Raising a lower bound a few operators at a time: 5 electrons in 4 orbitals of the radical cation of formaldoxime

CH₃NO⁺, the radical cation of formaldoxime (SMILES C=NO). Bond lengths in Å: N–O 1.27. We keep 5 electrons in 4 localized ROHF/cc-pVDZ orbitals of the doublet, and freeze the other 18. Filled in the mean field: 1 = σ(N–O), 2 = π(N–O). Half filled: 3 = π*(N–O). Empty: 4 = σ*(N–O).

Let a_p and b_p remove an up and a down electron from orbital p, and E_pq = a_p†a_q + b_p†b_q. Then H = Σ h_pq E_pq + ½ Σ (pq|rs) (E_pq E_rs − δ_qr E_ps) is defined by these rounded integrals, with h_pq = h_qp and (pq|rs) = (qp|rs) = (rs|pq). Any others are set to zero. That can drop small repulsion integrals, apart from their mean field, which we add to h. With that and the rounding, this H is only a model of the active space. Energies are in millihartree.
h11 = −4080, h22 = −3226, h33 = −2628, h44 = −2757, h12 = 10, h13 = 80, h14 = 163, h23 = 79, h24 = −98, h34 = −108
(11|11) = 869, (11|22) = 631, (11|33) = 538, (11|44) = 786, (22|22) = 701, (22|33) = 448, (22|44) = 616, (33|33) = 608, (33|44) = 552, (44|44) = 780
(12|12) = 70, (13|13) = 28, (14|14) = 195, (23|23) = 100, (24|24) = 37, (34|34) = 42
(11|12) = 5, (11|13) = −40, (11|14) = −26, (11|23) = −20, (11|24) = 48, (11|34) = 26, (22|12) = −45, (22|13) = −9, (22|14) = −112, (22|23) = −112, (22|24) = 14, (22|34) = 46, (33|12) = 40, (33|13) = 18, (33|14) = 76, (33|23) = 80, (33|24) = 24, (33|34) = −12, (44|12) = 10, (44|13) = −36, (44|14) = −19, (44|23) = −22, (44|24) = 28, (44|34) = 19
(12|13) = 8, (12|14) = 47, (12|23) = 40, (12|24) = −15, (12|34) = 17, (13|14) = 17, (13|23) = 20, (13|24) = 14, (13|34) = 9, (14|23) = 95, (14|24) = 18, (14|34) = −43, (23|24) = 19, (23|34) = −23, (24|34) = −6

E₀ is the lowest energy of this finite-basis H for N↑ = 3 up and N↓ = 2 down electrons. Write u_p = a_p†a_p and d_p = b_p†b_p for the occupations. ⟨H⟩ is linear in the moments, the expectation values of normal-ordered products, which make up the reduced density matrices (RDMs). As H is real, we can take the state to be real, so that a product and its adjoint have the same moment. Minimizing ⟨H⟩ over all values of the moments that meet a chosen set of necessary conditions is a semidefinite program, and gives a lower bound (the variational 2-RDM method, or bootstrap).

The N-representability conditions that we impose are:
- Sum rules: ⟨(N↑ − 3)X⟩ = ⟨(N↓ − 2)X⟩ = 0, where X is 1, a_p†a_q or b_p†b_q.
- Box bounds: a product of occupations has a moment between 0 and 1, and any other moment is within ±0.5.
- ⟨A†A⟩ ≥ 0 for each single operator A that is a product of one or two creators or annihilators.
- The square O†O has ⟨O†O⟩ ≥ 0 for every real combination O of the operators in a chosen basis, so that their moment matrix ⟨A†B⟩ is positive semidefinite. It has a block for each way of changing N↑ and N↓: a†a (with b†b and 1), a†b, b†a, aa, ba, bb, a†a†, a†b†, b†b†, a, b, a† and b†. Complete blocks give the P (pair), Q (hole pair) and G (particle–hole) conditions.

This H is small enough to diagonalize, so we do that first. To make a trial state, we take the main kets of the exact lowest state, and optimize and round their amplitudes. This trial state, which we don't normalize, gives an upper bound. In its kets, pq creates the singlet pair a_p†b_q† + a_q†b_p†, pp creates a_p†b_p†, and a lone p creates a_p†.
ψ = 500|11 22 3⟩ − 36|22 44 3⟩ − 26|11 33 2⟩ + 22|14 33 2⟩ − 11|11 44 3⟩ − 11|22 44 1⟩ + 8|11 23 4⟩ + 8|11 33 4⟩ − 6|12 33 4⟩ + 5|12 44 3⟩ − 4|11 34 2⟩ + 4|22 33 4⟩ + 3|22 33 1⟩ + 3|22 34 1⟩
Its energy is U ≈ −11468.450, and its correlation energy, counted from its first ket, is 26. The orbitals hold 1.98, 1.99, 1.01 and 0.02 electrons. By the gap we mean U minus the lower bound, and by a gain or loss a rise or fall of the lower bound. We also solve with complete blocks beforehand, and use that bound and E₀ to judge our progress and decide when to stop.

We start from 60 operators, and add 10 by a quick search that, after each solve, takes the candidate with the highest estimated gain per operator. That gives this basis:
Complete blocks: a†b, b†a, aa, ba, b†b†
Block a†a: a1†a4, a4†a1, b1†b4, b3†b2, b4†b1
Block a†a†: all but a2†a3†
The bound is then −11479.64.

At each step we look for single operators or small groups that would rule out the current minimizer, and shortlist them, mainly by cheap estimates that use ψ. We try each candidate by solving again, and keep the one that raises the bound most per operator. Those that we show or work through are picked afterwards: the winner, and a sample that favours large gains and violations. Choices are made before rounding, and ties or very near ties are broken arbitrarily. Gains, losses and computed bounds follow from the rounded gaps, so a very small gain or loss shows as zero. Moments, matrix entries, weights and other diagnostics are each rounded from unrounded values, so they can disagree in the last digits, or show as zero when small. Numbers are computed in floating point unless they are called proved. Proved bounds are rounded outwards, and the windows between them come from the printed numbers, as do percentages. By the minimizer we mean the optimal moments, taken near their analytic centre if they aren't unique.

The dual solution is a certificate: it writes ⟨H⟩ as the bound plus nonnegative terms, such as weighted squares. A term's slack is its value in ψ, so the slacks add up to the gap and show where the bound, or ψ, falls short. In a tight certificate, an operator's square can therefore have a large weight only if the operator nearly annihilates ψ. A certificate's split into squares isn't unique, so squares that we quote in different places can come from different splits. If a square averages to −v at the minimizer, forcing it up to zero should raise the bound by about kv²/2, where k is its stiffness. A new operator often gains more than that, since it allows other squares too. One extra solve gives the stiffness of every square: 1/k = gᵀ(∇²Φ)⁻¹g, where g is the gradient of that average with respect to the independent moments, and Φ = −μ Σ log det is the interior-point solver's barrier, summed over the blocks and scalar inequalities, at the central path's point with μ = gap/200.

Step 1. The gap is 11.19. We try 34 candidates, and show 9.
Terms with most slack, taking at most one from each block: the square of a1†b2 − 0.63 a2†b1 − 0.63 a4†b3 + 0.37 a1†b3 + … with weight 193 has 2.8; the square of b1†b4 + 0.95 a1†a4 + 0.14 b3†b2 + 0.09 a4†a1 + … with weight 540 has 1.7; the square of b2†b4† + 0.7 b1†b2† − 0.63 b1†b3† + 0.17 b2†b3† + … with weight 141 has 1.6.
The off-diagonal moments that lower the minimizer's energy most, relative to ψ, are ⟨b1†b2†b4b3⟩ = 0.09 (0.04 in ψ; coefficient −162 in ⟨H⟩, counting every term with this moment), ⟨u2b2†b3⟩ = 0.078 (0.051 in ψ; coefficient −224 in ⟨H⟩) and ⟨a1†b1†b4a4⟩ = −0.085 (−0.071 in ψ; coefficient 390 in ⟨H⟩).
add | lowest eigenvector of the enlarged matrix | eigenvalue −v | eigenvector's square in ψ | k | kv²/2 | gain
a1†a2, a3†a4 | 0.7 a3†a4 + 0.7 a1†a2 − 0.05 b3†b2 − 0.04 b4†b1 + … | −0.11 | 0.006 | 510 | 3.1 | 2.43
a2†a4 | 0.7 b1†b4 + 0.5 a2†a4 + 0.5 a1†a4 + 0.1 b3†b2 + … | −0.0018 | 0.0024 | 47000 | 0.08 | 0.23
a3†a4 | 0.7 a3†a4 − 0.5 b1†b4 − 0.5 a1†a4 − 0.1 b3†b2 + … | −0.0087 | 0.0048 | 21000 | 0.79 | 1.87
a3†a4, b2†b3 | 0.6 a3†a4 − 0.5 b1†b4 − 0.5 b2†b3 − 0.4 a1†a4 + … | −0.016 | 0.0059 | 25000 | 3.2 | 4.36
a4†a3 | b1†b4 + 0.09 b3†b2 + 0.09 a4†a1 − 0.06 a4†a3 + … | −0.0031 | 0.0037 | 190000 | 0.91 | 1.28
a4†a3, b2†b3 | 0.7 b1†b4 + 0.6 b2†b3 + 0.3 a1†a4 + 0.09 a4†a1 + … | −0.015 | 0.0063 | 18000 | 2.0 | 3.70
a2†a3† | 0.7 a1†a4† + 0.7 a2†a3† | −0.12 | 0 | 490 | 3.5 | 0.68
a1†b1†, a2†b2†, a4†b4† | 0.9 a1†b1† + 0.5 a2†b2† + 0.09 a4†b4† | −0.0075 | 0.00067 | 79000 | 2.2 | 2.34
a1†b4†, a4†b1† | 0.8 a4†b1† − 0.6 a1†b4† | −0.0035 | 0.00007 | 310000 | 1.9 | 1.46
We keep a3†a4 and b2†b3. Since b2†b3 puts an electron into the nearly full π(N–O), it nearly annihilates ψ, and its square averages to only 0.0085 there. The new certificate has b2†b3 in the square of a1†a4 + 0.63 b1†b4 − 0.23 a3†a4 + 0.2 b2†b3 + 0.1 b4†b1 + …, with weight 721, and its cross terms with b2†b3 supply −30 of the coefficient −162 of ⟨b1†b2†b4b3⟩ in ⟨H⟩.

Step 2. The gap is 6.83. We try 31 candidates, and show 7.
The minimizer has ⟨a1†a4†a3a2⟩ = −0.09 (0.00 in ψ; coefficient 6 in ⟨H⟩), ⟨u3⟩ = 0.99, ⟨u4⟩ = 0.02, ⟨u1u3⟩ = 0.98 and ⟨u2u4⟩ = 0.02. For O = a1†a3 − a2†a4,
⟨O†O⟩ = [⟨u3⟩ − ⟨u1u3⟩] + [⟨u4⟩ − ⟨u2u4⟩] + 2⟨a1†a4†a3a2⟩ = 0.010 + 0.000 − 0.180 = −0.170, against 0.010 in ψ.
Adding a1†a3 and a2†a4 would give the enlarged matrix the lowest eigenvalue −0.088, whose eigenvector's square has stiffness 620, which suggests a gain of 2.4. They gain 1.10, and separately they gain 0.07 and 0.55.
Other candidates:
add | eigenvector | −v | in ψ | k | kv²/2 | gain
a1†a2 | 0.7 a3†a4 + 0.7 a1†a2 − 0.03 b2†b3 + … | −0.087 | 0.0042 | 630 | 2.4 | 0.54
a2†a4 | 0.6 a2†a4 + 0.5 a1†a4 + 0.5 b1†b4 − 0.2 a3†a4 + … | −0.0043 | 0.0019 | 41000 | 0.38 | 0.55
d1 | 0.7 a1†a4 + 0.5 b2†b3 − 0.4 a3†a4 − 0.07 d1 + … | −0.0038 | 0.0037 | 36000 | 0.26 | 0.53
d3 | 0.8 b1†b4 + 0.4 d3 + 0.3 a1†a4 − 0.3 a3†a4 + … | −0.0029 | 0.0019 | 96000 | 0.40 | 1.25
a2†a3† | 0.7 a1†a4† + 0.7 a2†a3† | −0.094 | 0 | 600 | 2.7 | 0.55
a1†b4†, a4†b1† | 0.8 a4†b1† − 0.6 a1†b4† | −0.0026 | 0.00008 | 390000 | 1.3 | 0.84
We keep d3, which counts the down electrons in π*(N–O).

Step 3. The gap is 5.58. We try 31 candidates, and show 6.
The minimizer has ⟨a1†a4†a3a2⟩ = −0.086 (0.00 in ψ; coefficient 6 in ⟨H⟩), ⟨u1⟩ = 0.99, ⟨u2⟩ = 1.00, ⟨u3⟩ = 0.99, ⟨u4⟩ = 0.02, ⟨u1u4⟩ = 0.01 and ⟨u2u3⟩ = 0.99. For O = a1†a4† + a2†a3†,
⟨O†O⟩ = [1 − ⟨u1⟩ − ⟨u4⟩ + ⟨u1u4⟩] + [1 − ⟨u2⟩ − ⟨u3⟩ + ⟨u2u3⟩] + 2⟨a1†a4†a3a2⟩ = 0.000 + 0.000 − 0.172 = −0.172, against 0 in ψ.
Adding a2†a3† would give eigenvalue −0.086 and stiffness 650, so we expect 2.4. It gains 0.50.
Other candidates:
add | eigenvector | −v | in ψ | k | kv²/2 | gain
a1†a2 | 0.7 a3†a4 + 0.7 a1†a2 + … | −0.079 | 0.0042 | 680 | 2.1 | 0.49
u3 | 0.7 a1†a4 + 0.5 b2†b3 − 0.3 a3†a4 − 0.08 u3 + … | −0.0053 | 0.0041 | 33000 | 0.46 | 0.86
a4†a3 | b1†b4 + 0.1 d3 + 0.1 a1†a4 − 0.04 a4†a3 + … | −0.0013 | 0.0010 | 440000 | 0.37 | 0.72
d2 | 0.7 a1†a4 + 0.5 b2†b3 − 0.3 a3†a4 − 0.08 d2 + … | −0.0058 | 0.0045 | 33000 | 0.56 | 0.92
a1†b4†, a4†b1† | 0.8 a4†b1† − 0.6 a1†b4† | −0.0023 | 0.00009 | 390000 | 1.0 | 0.41
We keep d2, which counts the down electrons in π(N–O). The new certificate has d2 in the square of a1†a4 + 0.36 b2†b3 − 0.23 a3†a4 − 0.017 d2 + …, with weight 591.

Step 4. The gap is 4.66. We try 30 candidates, and show 9.
Terms with most slack: the square of a1†a4 + 0.85 b1†b4 − 0.27 a3†a4 + 0.26 b2†b3 + … with weight 651 has 1.0; the square of a2†b1 − 0.58 a1†b2 − 0.43 a3†b2 − 0.23 a2†b2 + … with weight 282 has 0.9; the square of b1†a4 − 0.46 b1†a1 + 0.4 b2†a4 + 0.34 b3†a4 + … with weight 176 has 0.6.
(a) The minimizer has ⟨b1†b2†b4b3⟩ = 0.062 (0.043 in ψ; coefficient −162 in ⟨H⟩) and ⟨a3†b1†b4a4⟩ = 0.034 (0.022 in ψ; coefficient −86 in ⟨H⟩). For A = b1†b4, B = a4†a1, C = b3†b2 and D = a4†a3,
⟨A†A⟩ = ⟨d4⟩ − ⟨d1d4⟩ = 0.01019
⟨A†B⟩ = ⟨a1†b1†b4a4⟩ = −0.0743, ⟨B†B⟩ = ⟨u1⟩ − ⟨u1u4⟩ = 0.983
⟨A†C⟩ = −⟨b1†b2†b4b3⟩ = −0.0625, ⟨B†C⟩ = ⟨a1†b3†b2a4⟩ = 0.003, ⟨C†C⟩ = ⟨d2⟩ − ⟨d2d3⟩ = 0.98
⟨A†D⟩ = ⟨a3†b1†b4a4⟩ = 0.0337, ⟨B†D⟩ = ⟨a1†a3⟩ − ⟨u4a1†a3⟩ = 0, ⟨C†D⟩ = ⟨a3†b3†b2a4⟩ = 0.00, ⟨D†D⟩ = ⟨u3⟩ − ⟨u3u4⟩ = 0.98
So O = A + 0.08B + 0.06C − 0.03D has ⟨O†O⟩ = −0.00049, against 0.00060 in ψ.
Adding a4†a3 would give eigenvalue −0.0010 and stiffness 570000, so we expect 0.29. It gains 0.57.
(b) The minimizer has ⟨a1†a4†a3a2⟩ = −0.08 (0.00 in ψ; coefficient 6 in ⟨H⟩). For A = a1†a4† and B = a2†a3†,
⟨A†A⟩ = 1 − ⟨u1⟩ − ⟨u4⟩ + ⟨u1u4⟩ = 0
⟨A†B⟩ = ⟨a1†a4†a3a2⟩ = −0.08, ⟨B†B⟩ = 1 − ⟨u2⟩ − ⟨u3⟩ + ⟨u2u3⟩ = 0
So O = A + B has ⟨O†O⟩ = −0.16, against 0 in ψ.
Adding a2†a3† would give eigenvalue −0.078 and stiffness 640, so we expect 1.9. It gains 0.44.
(c) The minimizer has ⟨a1†a4†a3a2⟩ = −0.08 (0.00 in ψ; coefficient 6 in ⟨H⟩). For A = a2†a1 and B = a4†a3,
⟨A†A⟩ = ⟨u1⟩ − ⟨u1u2⟩ = 0.0031
⟨A†B⟩ = ⟨a1†a4†a3a2⟩ = −0.078, ⟨B†B⟩ = ⟨u3⟩ − ⟨u3u4⟩ = 0.98
So O = A + 0.1B has ⟨O†O⟩ = −0.0027, against 0.011 in ψ.
Adding a2†a1 and a4†a3 would give eigenvalue −0.0049 and stiffness 29000, so we expect 0.35. They gain 0.76, and separately they gain 0.08 and 0.57.
Gains from other candidates: the constant → 0.05; u1 → 0.03; a1†a2 → 0.43; a2†a1 → 0.08; b1†b3 → 0.27; a1†b4† and a4†b1† → 0.36.
We keep a4†a3, which moves an electron from π*(N–O) to σ*(N–O). The new certificate has a4†a3 in the square of b1†b4 + 0.88 a1†a4 + 0.22 d3 − 0.025 a4†a3 + …, with weight 611, and its cross terms with a4†a3 supply −30 of the coefficient −86 of ⟨a3†b1†b4a4⟩ in ⟨H⟩.

Step 5. The gap is 4.09. We try 30 candidates, and show 8.
(a) The minimizer has ⟨a1†a4†a3a2⟩ = −0.08 (0.00 in ψ; coefficient 6 in ⟨H⟩). For A = a1†a4† and B = a2†a3†,
⟨A†A⟩ = 1 − ⟨u1⟩ − ⟨u4⟩ + ⟨u1u4⟩ = 0
⟨A†B⟩ = ⟨a1†a4†a3a2⟩ = −0.08, ⟨B†B⟩ = 1 − ⟨u2⟩ − ⟨u3⟩ + ⟨u2u3⟩ = 0
So O = A + B has ⟨O†O⟩ = −0.16, against 0 in ψ.
Adding a2†a3† would give eigenvalue −0.078 and stiffness 740, so we expect 2.3. It gains 0.45.
(b) The minimizer has ⟨u2d2⟩ = 0.983 (0.990 in ψ) and ⟨u1d1⟩ = 0.985 (0.989 in ψ). For A = a1†b1†, B = a2†b2† and C = a4†b4†,
⟨A†A⟩ = 1 − ⟨u1⟩ − ⟨d1⟩ + ⟨u1d1⟩ = 0.0040
⟨A†B⟩ = ⟨a1†b1†b2a2⟩ = −0.0007, ⟨B†B⟩ = 1 − ⟨u2⟩ − ⟨d2⟩ + ⟨u2d2⟩ = 0.002
⟨A†C⟩ = ⟨a1†b1†b4a4⟩ = −0.075, ⟨B†C⟩ = ⟨a2†b2†b4a4⟩ = −0.040, ⟨C†C⟩ = 1 − ⟨u4⟩ − ⟨d4⟩ + ⟨u4d4⟩ = 0.98
So O = A + 0.8B + 0.1C has ⟨O†O⟩ = −0.0074, against 0.00056 in ψ.
Adding a1†b1†, a2†b2† and a4†b4† would give eigenvalue −0.0046 and stiffness 74000, so we expect 0.78. They gain 0.89.
(c) The minimizer has ⟨a1†a4†a3a2⟩ = −0.08 (0.00 in ψ; coefficient 6 in ⟨H⟩), ⟨u2⟩ = 1.00, ⟨u4⟩ = 0.02, ⟨u1u2⟩ = 0.99 and ⟨u3u4⟩ = 0.01. For O = a1†a2 + a3†a4,
⟨O†O⟩ = [⟨u2⟩ − ⟨u1u2⟩] + [⟨u4⟩ − ⟨u3u4⟩] + 2⟨a1†a4†a3a2⟩ = 0.010 + 0.010 − 0.160 = −0.140, against 0.009 in ψ.
Adding a1†a2 would give eigenvalue −0.072 and stiffness 790, so we expect 2.0. It gains 0.44.
Gains from other candidates: a1†a3 and a2†a4 → 0.85; a2†a1 → 0.19; a2†a4 → 0.41; a1†b4†, a2†b3† and a4†b1† → 1.22; a1†b4† and a4†b1† → 0.34.
We keep a2†a3†, which puts a pair into π(N–O) and π*(N–O).

Step 6. The gap is 3.64. We try 28 candidates, and show 8.
Slack in each block or other part of the certificate, leaving out any that rounds to zero: single operators 0.02, a†a 0.66, a†b 1.92, b†a 0.84, b†b† 0.20.
Off the diagonal, the energy is lowered most by ⟨b1†b2†b4b3⟩ = 0.057 (0.043 in ψ; coefficient −162 in ⟨H⟩), ⟨a1†b1†b4a4⟩ = −0.075 (−0.071 in ψ; coefficient 390 in ⟨H⟩) and ⟨a2†b2†b4a4⟩ = −0.040 (−0.022 in ψ; coefficient 74 in ⟨H⟩).
The minimizer has ⟨a2†b2†b3a4⟩ = −0.035 (−0.016 in ψ; coefficient 38 in ⟨H⟩) and ⟨b1†b2†b4b3⟩ = 0.057 (0.043 in ψ; coefficient −162 in ⟨H⟩). For A = b1†b4, B = a2†a4, C = b3†b2 and D = a4†a1,
⟨A†A⟩ = ⟨d4⟩ − ⟨d1d4⟩ = 0.00979
⟨A†B⟩ = ⟨a2†b4†b1a4⟩ = −0.00026, ⟨B†B⟩ = ⟨u4⟩ − ⟨u2u4⟩ = 0.0032
⟨A†C⟩ = −⟨b1†b2†b4b3⟩ = −0.0570, ⟨B†C⟩ = ⟨a2†b2†b3a4⟩ = −0.0348, ⟨C†C⟩ = ⟨d2⟩ − ⟨d2d3⟩ = 0.985
⟨A†D⟩ = ⟨a1†b1†b4a4⟩ = −0.0747, ⟨B†D⟩ = 0, ⟨C†D⟩ = ⟨a1†b3†b2a4⟩ = 0.003, ⟨D†D⟩ = ⟨u1⟩ − ⟨u1u4⟩ = 0.98
So O = A + 0.8B + 0.1C + 0.08D has ⟨O†O⟩ = −0.0013, against 0.0034 in ψ.
Adding a2†a4 would give eigenvalue −0.0029 and stiffness 48000, so we expect 0.20. It gains 0.38.
Other candidates:
add | eigenvector | −v | in ψ | k | kv²/2 | gain
u1 | 0.9 a1†a4 + 0.3 b2†b3 − 0.2 a3†a4 + 0.2 u1 + … | −0.00013 | 0.00048 | 660000 | 0.01 | 0.02
a2†a1 | 0.8 b1†b4 + 0.4 a1†a4 + 0.2 a2†a1 + 0.2 d3 + … | −0.00014 | 0.00048 | 3800000 | 0.04 | 0.11
a2†a4, b3†b1, b4†b2 | 0.7 a2†a4 + 0.6 a1†a4 + 0.3 b1†b4 + 0.2 b2†b3 + … | −0.0057 | 0.0014 | 52000 | 0.84 | 1.13
a2†a4, b4†b2 | 0.7 a2†a4 + 0.5 a1†a4 + 0.3 b1†b4 + 0.3 b2†b3 + … | −0.0047 | 0.0011 | 46000 | 0.51 | 0.81
b2†b4 | 0.8 a1†a4 + 0.4 b1†b4 + 0.4 b2†b4 + 0.2 b2†b3 + … | −0.00094 | 0.00059 | 230000 | 0.10 | 0.26
b3†b4 | 0.7 b1†b4 + 0.6 a1†a4 − 0.2 b3†b4 + 0.2 d3 + … | −0.00019 | 0.00057 | 1000000 | 0.02 | 0.07
a1†b4†, a4†b1† | 0.8 a4†b1† − 0.5 a1†b4† | −0.0018 | 0.00011 | 440000 | 0.71 | 0.25
We keep a2†a4 and b4†b2.

Step 7. The gap is 2.827. We try 26 candidates, and show 9.
Terms with most slack: the square of a2†b1 + 0.51 a4†b4 − 0.36 a1†b2 − 0.29 a3†b2 + … with weight 360 has 0.6; the square of a1†a4 + 0.97 b1†b4 − 0.25 a3†a4 + 0.24 b2†b3 + … with weight 602 has 0.5.
add | eigenvector | −v | in ψ | k | kv²/2 | gain
u1 | 0.7 a1†a4 + 0.5 b1†b4 + 0.3 a2†a4 + 0.2 u1 + … | −0.00039 | 0.00074 | 310000 | 0.024 | 0.079
u3 | 0.8 a1†a4 + 0.3 b1†b4 + 0.3 b2†b3 + 0.2 u3 + … | −0.00047 | 0.00048 | 420000 | 0.046 | 0.158
a4†a2, b1†b2, b1†b3 | 0.6 b1†b3 − 0.4 a2†a4 + 0.4 a1†a4 + 0.4 b1†b2 + … | −0.0045 | 0.0018 | 38000 | 0.38 | 0.702
u4 | 0.8 b1†b4 + 0.3 d3 + 0.3 a1†a4 − 0.2 u4 + … | −0.00042 | 0.00073 | 360000 | 0.032 | 0.113
b1†b2 | 0.7 a1†a4 + 0.5 b1†b2 − 0.5 a2†a4 + 0.2 a3†a4 + … | −0.0020 | 0.0016 | 55000 | 0.11 | 0.178
b1†b2, b1†b3 | 0.6 b1†b3 − 0.5 a2†a4 + 0.5 a1†a4 + 0.4 b1†b2 + … | −0.0040 | 0.0018 | 41000 | 0.33 | 0.454
b1†b3 | 0.7 b1†b3 − 0.6 a2†a4 + 0.3 a1†a4 + 0.3 b1†b4 + … | −0.0024 | 0.0010 | 61000 | 0.18 | 0.262
b3†b1 | 0.7 a2†a4 + 0.7 a1†a4 + 0.2 b2†b3 + 0.05 b3†b1 + … | −0.0016 | 0.0013 | 170000 | 0.22 | 0.315
a1†b4†, a4†b1† | 0.9 a4†b1† − 0.5 a1†b4† | −0.0017 | 0.00015 | 560000 | 0.81 | 0.312
We keep b3†b1, which moves an electron from σ(N–O) to π*(N–O).

Step 8. The gap is 2.512. We try 26 candidates.
Off the diagonal, the energy is lowered most by ⟨b1†b2†b4b3⟩ = 0.055 (0.043 in ψ; coefficient −162 in ⟨H⟩), ⟨a2†b2†b4a4⟩ = −0.039 (−0.022 in ψ; coefficient 74 in ⟨H⟩) and ⟨a1†b1†b4a4⟩ = −0.0732 (−0.0709 in ψ; coefficient 390 in ⟨H⟩).
As a check, we then solve for each operator not yet in block a†a, with these gains: the constant → 0.110; u1 → 0.097; a1†a2 → 0.034; a1†a3 → 0.026; a2†a1 → 0.037; u2 → 0.130; a2†a3 → 0.046; a3†a1 → 0.014; a3†a2 → 0.090; u3 → 0.189; a4†a2 → 0.138; u4 → 0.159; d1 → 0.122; b1†b2 → 0.186; b1†b3 → 0.288; b2†b1 → 0.125; b2†b4 → 0.160; b3†b4 → 0.052; b4†b3 → 0.037; d4 → 0.057.
The best of these is also the best of our candidates. We keep b1†b3, which moves an electron from π*(N–O) to σ(N–O). To see why b1†b3 and b4†b2 go together, note that b1†b3|14 33 2⟩ = b4†b2|11 22 3⟩. These kets have amplitudes 22 and 500 in ψ, so they cancel in b1†b3 − 0.044 b4†b2. Its square averages to 0.00028 in ψ, against 0.0022 for b1†b3 alone. The new certificate has b1†b3 in the square of a2†a4 − 0.6 b1†b3 − 0.33 a1†a4 + 0.27 b1†b4 + 0.06 b4†b2 + …, with weight 166, and its cross terms with b1†b3 supply −53 of the coefficient −216 of ⟨b3†b4⟩ in ⟨H⟩.

Step 9. The gap is 2.224. We try 25 candidates, and show 7.
Slack by part: single operators 0.16, a†a 0.66, a†b 0.72, b†a 0.44, b†b† 0.24.
add | eigenvector | −v | in ψ | k | kv²/2 | gain
u3 | 0.8 a1†a4 + 0.4 b1†b4 + 0.3 b2†b3 + 0.2 u3 + … | −0.00048 | 0.00040 | 500000 | 0.058 | 0.181
d1 | 0.8 a1†a4 + 0.4 b1†b4 + 0.3 d1 − 0.3 d2 + … | −0.00088 | 0.0010 | 74000 | 0.029 | 0.110
b1†b2 | 0.7 a1†a4 + 0.6 b1†b2 + 0.3 b1†b3 − 0.2 a2†a4 + … | −0.0027 | 0.0021 | 44000 | 0.16 | 0.197
d4 | 0.8 b1†b4 − 0.3 a1†a4 + 0.2 a2†a4 − 0.2 d4 + … | −0.00017 | 0.00043 | 3000000 | 0.043 | 0.066
a1†b1†, a4†b1†, a4†b4† | 0.9 a1†b1† + 0.4 a4†b1† + 0.07 a4†b4† | −0.0034 | 0.00039 | 51000 | 0.29 | 0.473
a1†b1†, a4†b4† | a1†b1† + 0.07 a4†b4† | −0.0029 | 0.00009 | 71000 | 0.30 | 0.440
a1†b2†, a1†b4†, a4†b1† | 0.9 a4†b1† − 0.4 a1†b4† + 0.4 a1†b2† | −0.0029 | 0.00050 | 96000 | 0.40 | 0.595
We keep a1†b1† and a4†b4†. Note that a1†b1†|22 44 3⟩ = a4†b4†|11 22 3⟩. These kets have amplitudes −36 and 500 in ψ, so they cancel in a1†b1† + 0.072 a4†b4†. Its square averages to 0.000077 in ψ, against 0.0052 for a1†b1† alone. The new certificate has a4†b4† in the square of a1†b1† + 0.07 a4†b4†, with weight 391.

Step 10. The gap is 1.784. We try 37 candidates, and show 11.
(a) The minimizer has ⟨u2u4⟩ = 0.0118 (0.0094 in ψ) and ⟨u1u4⟩ = 0.006 (0.002 in ψ). For A = a2†a4, B = a1†a4, C = b2†b1 and D = b4†b1,
⟨A†A⟩ = ⟨u4⟩ − ⟨u2u4⟩ = 0.00256
⟨A†B⟩ = −⟨u4a1†a2⟩ = 0.00251, ⟨B†B⟩ = ⟨u4⟩ − ⟨u1u4⟩ = 0.00860
⟨A†C⟩ = ⟨a2†b1†b2a4⟩ = 0.00275, ⟨B†C⟩ = ⟨a1†b1†b2a4⟩ = −0.00159, ⟨C†C⟩ = ⟨d1⟩ − ⟨d1d2⟩ = 0.0078
⟨A†D⟩ = ⟨a2†b1†b4a4⟩ = −0.0132, ⟨B†D⟩ = ⟨a1†b1†b4a4⟩ = −0.0726, ⟨C†D⟩ = −⟨d1b2†b4⟩ = −0.0085, ⟨D†D⟩ = ⟨d1⟩ − ⟨d1d4⟩ = 0.99
So O = A − 0.8B − 0.5C − 0.05D has ⟨O†O⟩ = −0.00046, against 0.0028 in ψ.
Adding b2†b1 would give eigenvalue −0.0017 and stiffness 86000, so we expect 0.12. It gains 0.206.
(b) The minimizer has ⟨u4⟩ = 0.014 (0.011 in ψ). For A = a4†b1† and B = a1†b1†,
⟨A†A⟩ = 1 − ⟨u4⟩ − ⟨d1⟩ + ⟨u4d1⟩ = 0
⟨A†B⟩ = −⟨a1†a4⟩ + ⟨d1a1†a4⟩ = −0.0014, ⟨B†B⟩ = 1 − ⟨u1⟩ − ⟨d1⟩ + ⟨u1d1⟩ = 0.005
So O = A + 0.2B has ⟨O†O⟩ = −0.00036, against 0.0020 in ψ.
Adding a4†b1† would give eigenvalue −0.00073 and stiffness 96000, so we expect 0.026. It gains 0.033.
(c) The minimizer has ⟨u4⟩ = 0.014 (0.011 in ψ). For A = a4†b1† and B = a1†b4†,
⟨A†A⟩ = 1 − ⟨u4⟩ − ⟨d1⟩ + ⟨u4d1⟩ = 0
⟨A†B⟩ = ⟨a1†b4†b1a4⟩ = 0.0028, ⟨B†B⟩ = 1 − ⟨u1⟩ − ⟨d4⟩ + ⟨u1d4⟩ = 0.0030
So O = A − 0.6B has ⟨O†O⟩ = −0.0023, against 0.00020 in ψ.
Adding a1†b4† and a4†b1† would give eigenvalue −0.0020 and stiffness 260000, so we expect 0.52. They gain 0.451, and separately they gain 0.004 and 0.033.
Gains from other candidates: a4†a2 → 0.184; b1†b2 → 0.110; b2†b1 and b3†b4 → 0.306; b2†b4 → 0.049; a1†b4†, a3†b2† and a4†b1† → 0.517; a2†b1† → 0.015; a3†b1† → 0.043; a4†b2† → 0.087.
We keep a1†b4† and a4†b1†. Since a1†b4† puts an electron into the nearly full σ(N–O), it nearly annihilates ψ, and its square averages to only 0.0032 there. The new certificate has a1†b4† in the square of a4†b1† − 0.8 a1†b4† + 0.31 a1†b1† + …, with weight 267, and its cross terms with a1†b4† supply 134 of the coefficient 326 of ⟨b1†b4⟩ in ⟨H⟩.

Step 11. The gap is 1.333. We try 36 candidates, and show 9.
Slack by part: a†a 0.55, a†b 0.28, b†a 0.31, a†b† 0.03, b†b† 0.16.
Terms with most slack: the square of a1†a4 + 0.79 b1†b4 + 0.22 d3 + 0.21 b2†b3 + … with weight 802 has 0.47; the square of b1†a4 + 0.36 b2†a4 − 0.17 b1†a1 − 0.12 b2†a3 + … with weight 235 has 0.19; the square of a3†b2 + 0.89 a4†b4 − 0.81 a3†b3 + 0.6 a1†b4 + … with weight 109 has 0.13.
Off the diagonal, the energy is lowered most by ⟨b1†b2†b4b3⟩ = 0.051 (0.043 in ψ; coefficient −162 in ⟨H⟩), ⟨u3b2†b3⟩ = 0.048 (0.052 in ψ; coefficient 160 in ⟨H⟩), ⟨b2†b3⟩ = 0.048 (0.052 in ψ; coefficient 158 in ⟨H⟩) and ⟨b1†b3⟩ = −0.009 (−0.005 in ψ; coefficient 160 in ⟨H⟩).
add | eigenvector | −v | in ψ | k | kv²/2 | gain
a4†a2 | 0.6 a1†a4 + 0.5 b1†b4 + 0.5 b1†b3 + 0.019 a4†a2 + … | −0.00027 | 0.00024 | 1400000 | 0.051 | 0.153
u4 | 0.6 b1†b4 + 0.6 a1†a4 + 0.3 d3 − 0.1 u4 + … | −0.00017 | 0.00046 | 1700000 | 0.025 | 0.085
b1†b2 | 0.6 a1†a4 + 0.5 b1†b3 + 0.4 b1†b2 + 0.4 a3†a4 + … | −0.0013 | 0.0013 | 120000 | 0.10 | 0.141
b1†b2, b2†b1, b4†b3 | 0.5 b1†b2 + 0.5 a3†a4 + 0.5 a1†a4 + 0.3 b4†b3 + … | −0.0020 | 0.00064 | 110000 | 0.22 | 0.275
b2†b4 | 0.6 b2†b4 + 0.4 a1†a4 − 0.4 a3†a4 + 0.3 b1†b4 + … | −0.0017 | 0.00063 | 57000 | 0.082 | 0.106
a1†b2† | 0.7 a4†b1† + 0.4 a1†b2† − 0.4 a1†b1† − 0.4 a1†b4† + … | −0.00073 | 0.00034 | 170000 | 0.045 | 0.099
a1†b2†, a3†b2† | 0.7 a4†b1† + 0.6 a3†b2† + 0.4 a1†b2† − 0.3 a1†b4† + … | −0.0020 | 0.00018 | 73000 | 0.15 | 0.158
a3†b2† | 0.7 a4†b1† + 0.6 a3†b2† − 0.4 a1†b4† + 0.2 a1†b1† + … | −0.0011 | 0.00028 | 61000 | 0.037 | 0.066
a4†b3† | 0.8 a1†b1† − 0.5 a4†b1† + 0.3 a1†b4† + 0.015 a4†b3† + … | −0.00023 | 0.000039 | 2400000 | 0.063 | 0.050
We keep a4†a2, which moves an electron from π(N–O) to σ*(N–O).

Step 12. The gap is 1.180. We try 33 candidates, and show 6.
add | eigenvector | −v | in ψ | k | kv²/2 | gain
u2 | 0.8 a2†a4 + 0.3 u2 − 0.3 d2 − 0.2 d3 + … | −0.00013 | 0.00015 | 400000 | 0.003 | 0.011
u3 | 0.8 a1†a4 + 0.4 a2†a4 + 0.4 b1†b3 + 0.2 u3 + … | −0.000095 | 0.00025 | 980000 | 0.004 | 0.030
b1†b2 | 0.5 a1†a4 + 0.5 b1†b3 + 0.4 a3†a4 + 0.4 b1†b2 + … | −0.0013 | 0.0012 | 120000 | 0.10 | 0.136
b2†b4 | 0.7 b2†b4 + 0.4 b1†b4 + 0.4 a1†a4 − 0.3 a2†a4 + … | −0.0022 | 0.00018 | 54000 | 0.13 | 0.153
a1†b2†, a2†b2†, a3†b2† | 0.6 a4†b1† + 0.5 a3†b2† + 0.4 a1†b2† − 0.4 a2†b2† + … | −0.0024 | 0.00013 | 65000 | 0.19 | 0.203
a1†b2†, a3†b2† | 0.6 a4†b1† + 0.6 a3†b2† + 0.4 a1†b2† − 0.3 a1†b4† + … | −0.0020 | 0.00016 | 75000 | 0.15 | 0.149
We keep b2†b4, which moves an electron from σ*(N–O) to π(N–O). Note that b2†b4|14 33 2⟩ = b3†b1|11 22 3⟩. These kets have amplitudes 22 and 500 in ψ, so they cancel in b2†b4 − 0.044 b3†b1. Its square averages to 0.00064 in ψ, against 0.0025 for b2†b4 alone. The new certificate has b2†b4 in the square of b1†b4 + 0.9 b2†b4 − 0.84 a3†a4 + 0.11 a4†a1 + …, with weight 49, and its cross terms with b2†b4 supply 10 of the coefficient 36 of ⟨a1†b2†b4a4⟩ in ⟨H⟩.

Step 13. The gap is 1.027. We try 34 candidates, and show 7.
add | eigenvector | −v | in ψ | k | kv²/2 | gain
u3 | 0.6 b1†b4 + 0.5 b2†b4 − 0.3 d2 + 0.3 u3 + … | −0.00020 | 0.00038 | 470000 | 0.009 | 0.038
b1†b2 | 0.5 a1†a4 + 0.5 b1†b3 + 0.4 a3†a4 + 0.4 b1†b2 + … | −0.0012 | 0.0012 | 120000 | 0.086 | 0.141
b1†b2, b2†b1, b3†b4 | 0.5 a3†a4 + 0.4 a1†a4 + 0.4 b3†b4 + 0.4 b2†b1 + … | −0.0021 | 0.00077 | 100000 | 0.22 | 0.323
b2†b1 | 0.6 a1†a4 + 0.4 b2†b4 + 0.4 b1†b4 + 0.3 b2†b1 + … | −0.00044 | 0.00059 | 340000 | 0.033 | 0.117
a1†b2† | 0.8 a4†b1† − 0.5 a1†b4† + 0.4 a1†b2† − 0.2 a1†b1† + … | −0.00054 | 0.00027 | 270000 | 0.039 | 0.088
a1†b2†, a3†b2† | 0.7 a4†b1† + 0.5 a3†b2† + 0.4 a1†b2† − 0.3 a1†b4† + … | −0.0019 | 0.00018 | 85000 | 0.15 | 0.145
a2†b2† | 0.7 a2†b2† + 0.6 a1†b1† − 0.3 a4†b1† + 0.2 a1†b4† + … | −0.0012 | 0.00035 | 50000 | 0.036 | 0.058
We keep b1†b2, which moves an electron from π(N–O) to σ(N–O).

In tables, O combines the new operators, and perhaps some already in the basis, so that its square has a negative average at the minimizer.

Steps 14 to 18, showing only what we keep:
step | gap | add | O | ⟨O†O⟩ | in ψ | gain
14 | 0.886 | b2†b1 | a1†a4 + 0.26 b2†b1 + 0.07 b4†b1 + 0.054 b3†b2 + 0.025 b3†b1 + 0.01 b4†b2 | −0.00013 | 0.00040 | 0.099
15 | 0.787 | b3†b4 | a3†a4 + 0.9 b2†b1 + 0.9 b3†b4 + 0.07 b3†b1 − 0.04 b3†b2 | −0.0016 | 0.0016 | 0.083
16 | 0.704 | d1 | a2†a4 + 0.33 d1 − 0.31 d2 − 0.2 b2†b1 − 0.1 d3 + 0.02 b4†b2 | −0.00042 | 0.00094 | 0.076
17 | 0.628 | a3†b1† | a1†b1† − 0.9 a3†b1† + 0.1 a4†b4† | −0.00087 | 0.00010 | 0.062
18 | 0.566 | a2†b3† | a1†b1† + 0.6 a2†b3† + 0.2 a1†b4† + 0.07 a4†b4† | −0.00022 | 0.000032 | 0.038

With 22 operators added, the bound is −11468.978 and the gap is 0.528. We stop here, because little is left to gain in this way.

To judge what completing one block would gain, we can add up kv²/2 over the negative eigenvectors that it would have at the last minimizer:
block | lowest eigenvalue | Σ kv²/2 | gain
a†a | −0.00050 | 0.11 | 0.208
bb | 0 | 0 | 0.000
a†b† | −0.00065 | 0.056 | 0.167
Completing every block, which gives all of P, Q and G, would leave a gap of 0.247. Adding the T1 and T2 conditions as well, ⟨O†O + OO†⟩ ≥ 0 for every cubic O, would leave 0.066.

To see which of the first 17 choices still matter, we take each out of the final basis in turn:
operators | gain when added | loss if removed now
a3†a4, b2†b3 | 4.36 | 4.16
d3 | 1.25 | 0.225
d2 | 0.92 | 0.050
a4†a3 | 0.57 | 0.662
a2†a3† | 0.45 | 0.213
a2†a4, b4†b2 | 0.81 | 0.580
b3†b1 | 0.315 | 0.365
b1†b3 | 0.288 | 0.113
a1†b1†, a4†b4† | 0.440 | 0.291
a1†b4†, a4†b1† | 0.451 | 0.160
a4†a2 | 0.153 | 0.217
b2†b4 | 0.153 | 0.273
b1†b2 | 0.141 | 0.104
b2†b1 | 0.099 | 0.155
b3†b4 | 0.083 | 0.094
d1 | 0.076 | 0.063
a3†b1† | 0.062 | 0.053

The sum-of-squares certificate for the conditions that we chose, rounded to rational numbers and verified in exact arithmetic, proves E₀ ≥ −11468.978. These are some of its main squares:
weight | operator | slack
867 | a1†a4 + 0.71 b1†b4 + 0.2 b2†b3 + 0.14 d3 + … | 0.24
618 | a1†b4 − 0.14 a4†b4 − 0.07 a4†b1 + 0.07 a4†b3 + … | 0.003
388 | a1†b1† − 0.26 a3†b1† + 0.2 a2†b3† + 0.18 a4†b1† + … | 0.01
267 | a3†a4 − 0.41 b2†b4 − 0.33 b1†b4 + 0.22 b3†b4 + … | 0.08
236 | a1†b3 + 0.24 a2†b1 − 0.17 a4†b3 − 0.09 a1†b1 + … | 0.003
86 | b1†b4 − 0.95 b2†b1 − 0.78 b3†b4 − 0.36 b1†b3 + … | 0.07
Note that a1†b4|22 44 3⟩ = −a4†b1|11 22 3⟩. These kets have amplitudes −36 and 500 in ψ, so they cancel in a1†b4 − 0.072 a4†b1. Its square averages to 0.00011 in ψ, against 0.0052 for a1†b4 alone.

With the trial state, we have proved −11468.978 ≤ E₀ ≤ −11468.449, a window of 0.529, or 2.0% of ψ's correlation energy. Our earlier diagonalization gave E₀ ≈ −11468.516, so the lower bound is off by 0.462 and the upper by 0.067.